Proving the ground-state spin of ions of spin 1/2 and 1 joined by two ligands at 95° as the hopping varies

The cluster has seven orbitals and 11 electrons, with model parameters in eV:
- ion A: orbital d₁ at ε = −1; U = 5
- ligands L and M: orbitals x and y at ε = −6; U = 4, J = 1.2
- ion B: orbitals d₁ and d₂ at ε = −4.4; U = 5, J = 0.8
Each atom has Σ εᵢnᵢ + U Σ nᵢ↑nᵢ↓, plus Kanamori's (U − 5J/2)nᵢnⱼ − 2J Sᵢ·Sⱼ + J(c†ᵢ↑c†ᵢ↓cⱼ↓cⱼ↑ + h.c.) for each pair of its orbitals. The hopping −t Σσ (c†ᵢσ cⱼσ + h.c.) has t = 1.11 for A(d₁)–L(x) and A(d₁)–M(x); t = −1.11 for B(d₁)–L(x) and B(d₁)–M(x); t = 1.01 for A(d₁)–L(y), B(d₁)–L(y), A(d₁)–M(y) and B(d₁)–M(y).

Let H(λ) be this Hamiltonian with every hopping multiplied by λ. E(S) is the finite model's lowest energy with 11 electrons and total spin S. Which spin is lowest at each point of 1.2 ≤ λ ≤ 2?

Lower bounds are rounded down, intervals where the spin is proved are rounded inwards, and those that contain a crossing outwards. Percentages come from the printed intervals.

Values on a grid prove nothing in between, but each E is a minimum of functions linear in λ, and so is concave. It therefore lies above the chord through any two lower bounds, between their points, and below the straight line ⟨H(λ)⟩ of any one trial state, whose slope is that state's hopping energy per unit λ. The lower bounds below come from verified Cholesky factorizations (the numbers of multiplets are 112 for S = 1/2 and 35 for S = 3/2; 0.1 s in all), and the lines from the lowest state at each point, rounded upwards.

λ | E(1/2) ≥ | line above E(1/2) | E(3/2) ≥ | line above E(3/2)
1.2 | −33.6531 | −29.6876 − 3.3045λ | −33.6668 | −29.6807 − 3.3217λ
1.3 | −33.9887 | −29.562 − 3.405λ | −34.0040 | −29.5582 − 3.4198λ
1.33 | −34.0913 | −29.5258 − 3.4326λ | −34.1070 | −29.5231 − 3.4464λ
1.342 | −34.1472 | −27.068 − 5.275λ | −34.1484 | −29.5093 − 3.4568λ
1.35 | −34.1894 | −27.0565 − 5.2835λ | −34.1761 | −29.5001 − 3.4636λ
2 | −37.7929 | −26.3082 − 5.7422λ | −36.5617 | −28.9125 − 3.8245λ

The lines above E(1/2) from λ = 1.35 and 2 meet at λ ≈ 1.63135, at a height of −35.6757. The rival chord, under E(3/2), is at −35.2087 there and clears both ends too, so S = 1/2 on that whole interval. Between λ = 1.35 and 1.342, the chord under E(3/2) minus the line −27.0565 − 5.2835λ above E(1/2) goes from 0.013125 to −0.001443, which gives S = 1/2 from 1.35 down to 1.343. The points were chosen one at a time, each near the middle of a long stretch that was still open. Using every interval's chords and the lines from its two ends, they decide this much:

point added | proved | share of the range left open
1.2 and 2 | S = 3/2 on (1.2, 1.207); S = 1/2 on (1.421, 2) | 27%
1.3 | S = 3/2 on (1.2, 1.307); S = 1/2 on (1.411, 2) | 13%
1.35 | S = 3/2 on (1.2, 1.325); S = 1/2 on (1.343, 2) | 2.3%
1.33 | S = 3/2 on (1.2, 1.3406); S = 1/2 on (1.3429, 2) | 0.29%
1.342 | S = 3/2 on (1.2, 1.34261); S = 1/2 on (1.34275, 2) | 0.018%

The quartet and the doublet cross somewhere in 1.34261 ≤ λ ≤ 1.34275. At λ = 1.342 their lines' slopes are −3.4568 and −5.275, so raising λ favours the doublet.